The 2pπ level of PO²²⁺ at R = 0.15 bohr

An electron in ℝ³ has H = −½Δ − 15/r_A − 8/r_B in atomic units, with A and B fixed 0.15 apart. In ξ = (r_A+r_B)/0.15 and η = (r_B−r_A)/0.15, 2pπ has axial angular momentum m = 1, no node in ξ and no node in η. We enclose the 2pπ eigenvalue E.

Bounds are rounded outwards (lower ones down, upper ones up). Gaps and percentages come from the printed numbers, unless stated otherwise.

At R = 0 the level is the 2p state of charge 23, at −529/8. At large R, 2pπ becomes A's n = 2 parabolic state with n₁ = 0, n₂ = 0, at −225/8.

With E = −(800/9)p², 2r_Ar_B(H−E) splits into
X = −∂(ξ²−1)∂ + 1/(ξ²−1) + p²(ξ²−1) − 3.45ξ on ξ > 1 and Y = −∂(1−η²)∂ + 1/(1−η²) + p²(1−η²) − 1.05η on |η| < 1.
Let α be X's lowest eigenvalue, and β Y's lowest. Both grow with p, and they cancel at the p of 2pπ. So any p and λ with α ≥ λ ≥ −β prove E ≥ −(800/9)p², and the reverse inequalities prove the reverse.

For a lower bound take p = 0.818 and λ = −2.45, and put ν = 3.45/2p = 1725/818 and x = 1.636(ξ−1). Expand in Laguerre functions, f = √x e^(−x/2) Σ cₖLₖ⁽¹⁾(x), whose squared norms go as the binomials C(k+1,1). X is the diagonal 3.272(k+1) − ν(ν−1) − 3.45, plus D†D with D = x d/dx + x/2 − 907/818, minus 0.818/(x+3.272). D†D is a sum of squares that link neighbouring k. The last term is −1/4 plus more squares, since f²x/(x+3.272) is the minimum of (f−d)² + xd²/3.272 over a second series d with coefficients dₖ. Dropping the squares that reach k ≥ 2 can only lower X + 2.45. It leaves a diagonal tail ≥ 6.22 and this form, exact in the proof and rounded here:
−0.3162c₀² + 5.912c₁² + (0.6088c₀ + 2c₁)² + 0.25(c₀ − d₀)² + 0.5(c₁ − d₁)² + 0.1528(d₀ − d₁)².
Gaussian elimination, here and below on the exact form, gives the pivots 0.403 (d₀), 0.149 (c₀), 0.535 (d₁), 0.337 (c₁). Each negative one counts an eigenvalue under λ, and with no negative pivot, α ≥ −2.45.

On series Σ (2l+1)uₗPₗ⁽¹⁾(η) of associated Legendre functions, Y − 2.45 has the form Σ C(l+1,2)[(2l+1)(l²+l−3.5)uₗ² + 1.05(l+2)(uₗ−uₗ₊₁)² + 0.669124(l+2)(l+3)(uₗ−uₗ₊₂)²/(2l+3)]. Dropping the squares that reach l ≥ 5 leaves a tail ≥ 26.5 and this symmetric 4×4 band matrix:
l | diagonal | to l+1 | to l+2 | pivot
1 | 0.2559 | −3.15 | −1.606 | 0.256
2 | 58.99 | −12.6 | −5.735 | 20.2
3 | 402.7 | −31.5 | – | 341
4 | 1522 | – | – | 1516
With no negative pivot, β ≥ 2.45 and E ≥ −(800/9)(0.818)² ≥ −59.48.

For an upper bound keep every square, but set the coefficients with k ≥ 2 or l ≥ 5 to zero, which can only raise α and β. At p = 0.813, λ = −2.48 and ν = 575/271, X + 2.48 gives
−0.3481c₀² + 5.808c₁² + (0.6218c₀ + 2c₁)² + 2(−0.3782c₁)² + 0.25(c₀ − d₀)² + 0.5(c₁ − d₁)² + 0.1538(d₀ − d₁)² + 0.4613d₁²,
which is about −0.22 at (d₀, c₀, d₁, c₁) = (4, 7, 0, −1), so α < −2.48. Y − 2.48 gives Σ C(l+1,2)[(2l+1)(l²+l−3.53)uₗ² + 1.05(l+2)(uₗ−uₗ₊₁)² + 0.660969(l+2)(l+3)(uₗ−uₗ₊₂)²/(2l+3)], which is about −1.1 at (u₁, u₂, u₃, u₄) = (14, 1, 0, 0). So β < 2.48 and E < −58.75.

Keeping N Laguerre and L Legendre terms, and tuning p, gives these bounds on E. The spreads are the distances between the two bounds on α, and on β, at the true p.
N | L | α spread | β spread | lower | upper | gap/(−E) | time
0 | 0 | – | – | −89.0 | none | – | 5 ms
2 | 2 | 0.005 | 0.5 | −67.4 | −59.0 | 14% | 7 ms
2 | 4 | 0.005 | 0.0001 | −59.121 | −59.059 | 0.10% | 6 ms
3 | 4 | 0.0003 | 0.0001 | −59.0852 | −59.0798 | 0.0091% | 6 ms
4 | 6 | 3×10⁻⁵ | 6×10⁻⁹ | −59.08150 | −59.08110 | 0.00068% | 7 ms
5 | 6 | 5×10⁻⁶ | 6×10⁻⁹ | −59.081301 | −59.081240 | 0.00010% | 7 ms
6 | 6 | 9×10⁻⁷ | 6×10⁻⁹ | −59.081272 | −59.081260 | 2.0×10⁻⁵% | 7 ms
8 | 6 | 5×10⁻⁸ | 6×10⁻⁹ | −59.08126572 | −59.08126505 | 1.1×10⁻⁶% | 8 ms
The first row, with no squares, solves 4p + 1.725/p − 2.975625/p² = 2.75. With long cuts but one whole group of squares omitted, the bound is −73.0 without 1.05(1−η) (24% too low), −67.1 without p²(1−η²) (14% too low), −61.8 without D†D (4.6% too low) and −60.3 without the differences of the dₖ (2.1% too low).

Uncertified, the eigenfunctions of X and Y for 2pπ have ⟨ξ⟩ = 2.528, ⟨ξ²⟩ = 7.443, ⟨η⟩ = 0.111 and ⟨η²⟩ = 0.212. So ⟨1/r_A⟩ = (40/3)(2.528 + 0.111)/(7.443 − 0.212) = 4.87, ⟨1/r_B⟩ = (40/3)(2.528 − 0.111)/(7.443 − 0.212) = 4.46. Their unrounded values give ⟨−½Δ⟩ = 49.6 and, by the virial theorem, dE/dR = 63.

Stretching PO²²⁺ in 2pπ, cuts that reach a gap of 0.01% before rounding give:
R | p | N | L | E
0.08 | 0.45 | 4 | 4 | [−63.416, −63.411]
0.15 | 0.82 | 3 | 4 | [−59.086, −59.079]
0.25 | 1.3 | 3 | 5 | [−53.164, −53.162]
0.4 | 1.9 | 2 | 6 | [−46.498, −46.496]
0.6 | 2.7 | 2 | 7 | [−41.039, −41.038]
1.2 | 5.0 | 2 | 9 | [−34.715, −34.713]